Casimir inequalities for a spin-½ Heisenberg strip with three sites, one heptagon and one octagon per cell

Each cell n ∈ ℤ has spins aₙ, bₙ and cₙ of length ½ (ħ = 1), and

H = Σₙ [aₙ·bₙ + aₙ·bₙ₊₁ + bₙ·cₙ + cₙ·aₙ₊₂].

Bound the ground-state energy per cell, e, in exact rationals by adding angular momenta.

Bounds and percentage ranges are rounded outwards (lower ends down, upper ends up), but a fraction's decimal after ≈ is rounded to the nearest. The gap and percentages come from the printed bounds.

Averaged over n, let x = ⟨aₙ·bₙ⟩, y = ⟨aₙ·bₙ₊₁⟩ and z = ⟨bₙ·cₙ + cₙ·aₙ₊₂⟩/2, so that e = x + y + 2z. A block here is two groups of spins, with one coupling inside each and one between them. The pairs in a group of total length A add up to [A(A + 1) − Σs(s + 1)]/2, and groups of lengths A ≥ B have a scalar product in [−B(A + 1), AB]. A block's lowest level, averaged over its images under the lattice's symmetries, is a linear inequality on the means, and a linear program combines these.

Single bonds give x ≥ −3/4, y ≥ −3/4 and z ≥ −3/4, so e ≥ −3/4 − 3/4 − 3/2 = −3.

Blocks of three spins:
- b₁·(a₁ + c₁) ≥ −½×(1 + 1), so x + z ≥ −1 (the last optimum had −3/2).
- b₂·(a₁ + c₂) ≥ −½×(1 + 1), so y + z ≥ −1 (was −3/2).
Then e = (x + z) + (y + z) ≥ −1 − 1 = −2. An optimal point is x = −1/2, y = −1/2, z = −1/2.

Blocks of up to four spins:
- b₂·(a₁ + a₂ + c₂) ≥ −½×(3/2 + 1), so x + y + z ≥ −5/4 (was −3/2).
- c₁·(b₁ + a₃) ≥ −½×(1 + 1), so z ≥ −1/2.
Then e = (x + y + z) + z ≥ −5/4 − 1/2 = −7/4 = −1.75. An optimal point is x = −1/4, y = −1/2, z = −1/2. Such blocks of five or six gain nothing in x, y and z alone.

Bring in the uncoupled p = ⟨cₙ·aₙ₊₁ + cₙ·bₙ₊₁⟩/2, q = ⟨aₙ·cₙ + cₙ·bₙ₊₂⟩/2, r = ⟨aₙ·aₙ₊₁ + bₙ·bₙ₊₁⟩/2 and t = ⟨aₙ·cₙ₊₁ + cₙ·bₙ₊₃⟩/2, which must cancel in the end:
- With a₁ + a₂ + c₂ of length ½ or 3/2, 3 b₂·(a₁ + a₂ + c₂) + a₁·a₂ + a₁·c₂ + a₂·c₂ is at least −9/4 − 3/4 = −3 or −15/4 + 3/4 = −3, so 3x + 3y + 3z + q + r + t ≥ −3.
- With b₁ + c₁ of length 0 or 1, −2 b₂·(b₁ + c₁) + b₁·c₁ is at least 0 − 3/4 = −3/4 or −1 + 1/4 = −3/4, so z − 2p − 2r ≥ −3/4.
- With c₁ + a₂ of length 0 or 1, −2 a₁·(c₁ + a₂) + c₁·a₂ is at least 0 − 3/4 = −3/4 or −1 + 1/4 = −3/4, so p − 2q − 2r ≥ −3/4.
- With a₁ + a₂ of length 0 or 1, −2 c₂·(a₁ + a₂) + a₁·a₂ is at least 0 − 3/4 = −3/4 or −1 + 1/4 = −3/4, so −2q + r − 2t ≥ −3/4.
- a₁·c₂ ≤ ½×½, so t ≤ 1/4.
Then e = (1/3)(3x + 3y + 3z + q + r + t) + (15/16)z + (1/16)(z − 2p − 2r) + (1/8)(p − 2q − 2r) + (1/24)(−2q + r − 2t) − (1/4)t ≥ −1 − 15/32 − 3/64 − 3/32 − 1/32 − 1/16 = −109/64 ≈ −1.7031. An optimal point is x = −29/64, y = −1/4, z = −1/2, p = −1/32, q = 13/64, r = 5/32, t = 1/4.

All two-group blocks of up to six among nine consecutive spins (ordered a₁, b₁, c₁, a₂, …), with 17 unknowns, give e ≥ −1.6947 from 17 inequalities, a separate certificate that is not printed. The uncoupled p, q, r and t were picked with hindsight, by trying subsets of the means in this program's certificate.

From above, take products of blocks in which two groups at full length are coupled to their least total spin. The projection theorem gives the moments, and a bond between blocks has their product. Periods of 1, 2 and 3 cells were searched.
- Single spins, repeated every cell: point a₁, c₁ up and b₁ down. Then x = −1/4, y = −1/4 and z = (−1/4 + 1/4)/2 = 0, so e ≤ −1/2 = −0.5.
- Pairs, repeated every two cells: couple a₁ with b₂ to a singlet, so that ⟨a₁·b₂⟩ = −3/4; likewise b₁ with c₁; likewise c₂ with a₄. Then x = 0, y = (−3/4 + 0)/2 = −3/8 and z = (−2×3/4 + 2×0)/4 = −3/8, so e ≤ −9/8 = −1.125.
- Up to five spins: nothing lower was found.

Numerically, locally translation-invariant density matrices on 11 spins certify e ≥ −1.528 (1 s for the best cluster tried), and a matrix-product state of bond dimension 32 certifies e ≤ −1.457 (2 s). The gap between the rational bounds −1.6947 (from all two-group blocks) and −9/8 is 0.570, about 39% of |e| ≈ 1.457. By the numerical bounds, the rational lower bound's own error is 29 to 42% of that gap.

The matrix-product state has x = −0.2828, y = −0.3150, z = −0.4298, p = −0.0596, q = 0.1279, r = 0.0839 and t = 0.1464 (uncertified). Its excess over −109/64, which includes its own error, is the sum of each inequality's slack times its multiplier:

inequality | slack | multiplier | product
3x + 3y + 3z + q + r + t ≥ −3 | 0.2754 | 1/3 | 0.0918
z ≥ −1/2 | 0.0702 | 15/16 | 0.0658
z − 2p − 2r ≥ −3/4 | 0.2716 | 1/16 | 0.0170
p − 2q − 2r ≥ −3/4 | 0.2668 | 1/8 | 0.0334
−2q + r − 2t ≥ −3/4 | 0.2853 | 1/24 | 0.0119
t ≤ 1/4 | 0.1036 | 1/4 | 0.0259

These products, from the rounded means, add up to 0.2458.

With coupling J on the z bonds, e = x + y + 2Jz. Keep to coupled pairs. Other blocks then matter too:
- a₁·(b₁ + b₂) ≥ −½×(1 + 1), so x + y ≥ −1.

J | optimal x, y, z | e ≥
0 to 1/2 | −1/4, −3/4, −1/4 | −1 − (1/2)J
1/2 to 4 | −1/4, −1/2, −1/2 | −3/4 − J